Bounds on the electron separation of Ar¹⁶⁺ in its 2³S state

Ar¹⁶⁺ has H = −½∇₁² − ½∇₂² − 18/r₁ − 18/r₂ + 1/r₁₂, in atomic units, in the continuum, with a fixed nucleus. ψ is its lowest ³S state, 2³S. Enclose ⟨r₁₂⟩ and ⟨r₁₂²⟩, using Hylleraas trial functions φ: exponentials times polynomials in r₁, r₂ and r₁₂, integrated in interval arithmetic. Bounds are rounded outwards. Widths are taken from the printed bounds; other table entries, intermediate steps and diagnostics use unrounded values.

Temple's L is rounded down. The table's values of τ are rounded up.

Dropping the repulsion lowers every level, so the second ³S level of Ar¹⁶⁺ is above the bare 1s3s energy, β = −162(1 + 1/9) = −180. The 286-term function has the energy U = −199.1649749697 and variance 2.37×10⁻⁶, so Temple gives L = U − 2.37×10⁻⁶/19.16 ≈ −199.164975094.

φ = exp(−17.5r₁ − 5r₂) − (1 ↔ 2) has E ≈ −197.4748, so by Eckart its angle to the 2³S state has tan θ ≤ τ = √((E − L)/(β − E)) = √(1.6901/17.475) ≈ 0.3110. Expanding ⟨ψ|A|φ⟩ about either state shows that their means differ by at most τ(Δ + Δ_ψ), with Δ and Δ_ψ the standard deviations of A in φ and ψ. For A ≥ 0, Cauchy–Schwarz also gives Weinhold's ⟨A⟩ ≥ (a − τΔ)²/(a(1 + τ²)). The gap limits Δ_ψ: Aψ holds the excitation energy ½⟨|∇A|²⟩, so Δ_ψ² ≤ ⟨|∇A|²⟩/(2(β − U)).

For A = r₁₂, φ's direct term is 3217/10206 and its exchange term −0.06425, over a norm of 1 − 0.3305, so the mean is a ≈ 0.3748, with Δ = 0.1731. Here |∇A|² = 2, so Δ_ψ² ≤ 1/19.16, and ⟨A⟩ ≤ 0.3748 + 0.3110×(0.1731 + 0.2284) ≈ 0.4997. From below, ⟨A⟩ ≥ (0.3748 − 0.3110×0.1731)²/(0.3748×1.0967) ≈ 0.2506.

For A = r₁₂², φ's direct term is 159/1225 and its exchange term −0.01567, over a norm of 1 − 0.3305, so the mean is a ≈ 0.1705, with Δ = 0.1691. Here |∇A|² = 8A, so Δ_ψ² ≤ 0.2087X for the unknown X = ⟨A⟩. Then X ≤ 0.2231 + 0.1421√X, and X ≤ 0.3011. From below, ⟨A⟩ ≥ (0.1705 − 0.3110×0.1691)²/(0.1705×1.0967) ≈ 0.074.

Each row takes the same L, and all terms up to a total degree, with the exponents (18, 8.5) from degree 1 and (20, 11) from degree 6. The coefficients minimize E, but at degree 1 they are then rounded to two digits:
degree | terms | seconds | E − L | τ | ⟨r₁₂⟩ in φ | in ψ | ⟨r₁₂²⟩ in φ | in ψ
0 | 1 | 0.70 (mostly shared set-up) | 1.69 | 0.311 | 0.3748 | [0.250, 0.500] | 0.1705 | [0.074, 0.302]
1 | 4 | 0.16 | 0.00421 | 0.0149 | 0.3609 | [0.3566, 0.3664] | 0.1498 | [0.1461, 0.1542]
2 | 10 | 0.20 | 2.13×10⁻⁵ | 0.00106 | 0.3581 | [0.35785, 0.35853] | 0.1473 | [0.14706, 0.14763]
3 | 20 | 0.23 | 3.99×10⁻⁶ | 0.000457 | 0.3581 | [0.35801, 0.35832] | 0.1473 | [0.14720, 0.14745]
4 | 35 | 0.41 | 1.19×10⁻⁶ | 0.000250 | 0.35814 | [0.35807, 0.35824] | 0.14732 | [0.14725, 0.14740]
6 | 84 | 2.1 | 2.60×10⁻⁷ | 0.000117 | 0.35814 | [0.358112, 0.358188] | 0.14732 | [0.147290, 0.147352]
8 | 165 | 5.2 | 1.25×10⁻⁷ | 8.09×10⁻⁵ | 0.35814 | [0.358122, 0.358175] | 0.14732 | [0.147299, 0.147342]
10 | 286 | 18 | 1.24×10⁻⁷ | 8.04×10⁻⁵ | 0.35814 | [0.358122, 0.358175] | 0.14732 | [0.147299, 0.147342]

The last intervals are 0.015% and 0.029% of their middles wide. From degree 8 on, most of E − L is Temple's own gap U − L, so that only a better L would help much. The largest function's spreads are 0.138 and 0.117, against the bounds on Δ_ψ of 0.229 and 0.176. What follows uses the last row. So r₁₂ has a standard deviation in [0.13787, 0.13817]. Jensen's inequality then gives ⟨1/r₁₂⟩ ≥ 1/0.358175 ≈ 2.79, against the largest function's 3.287.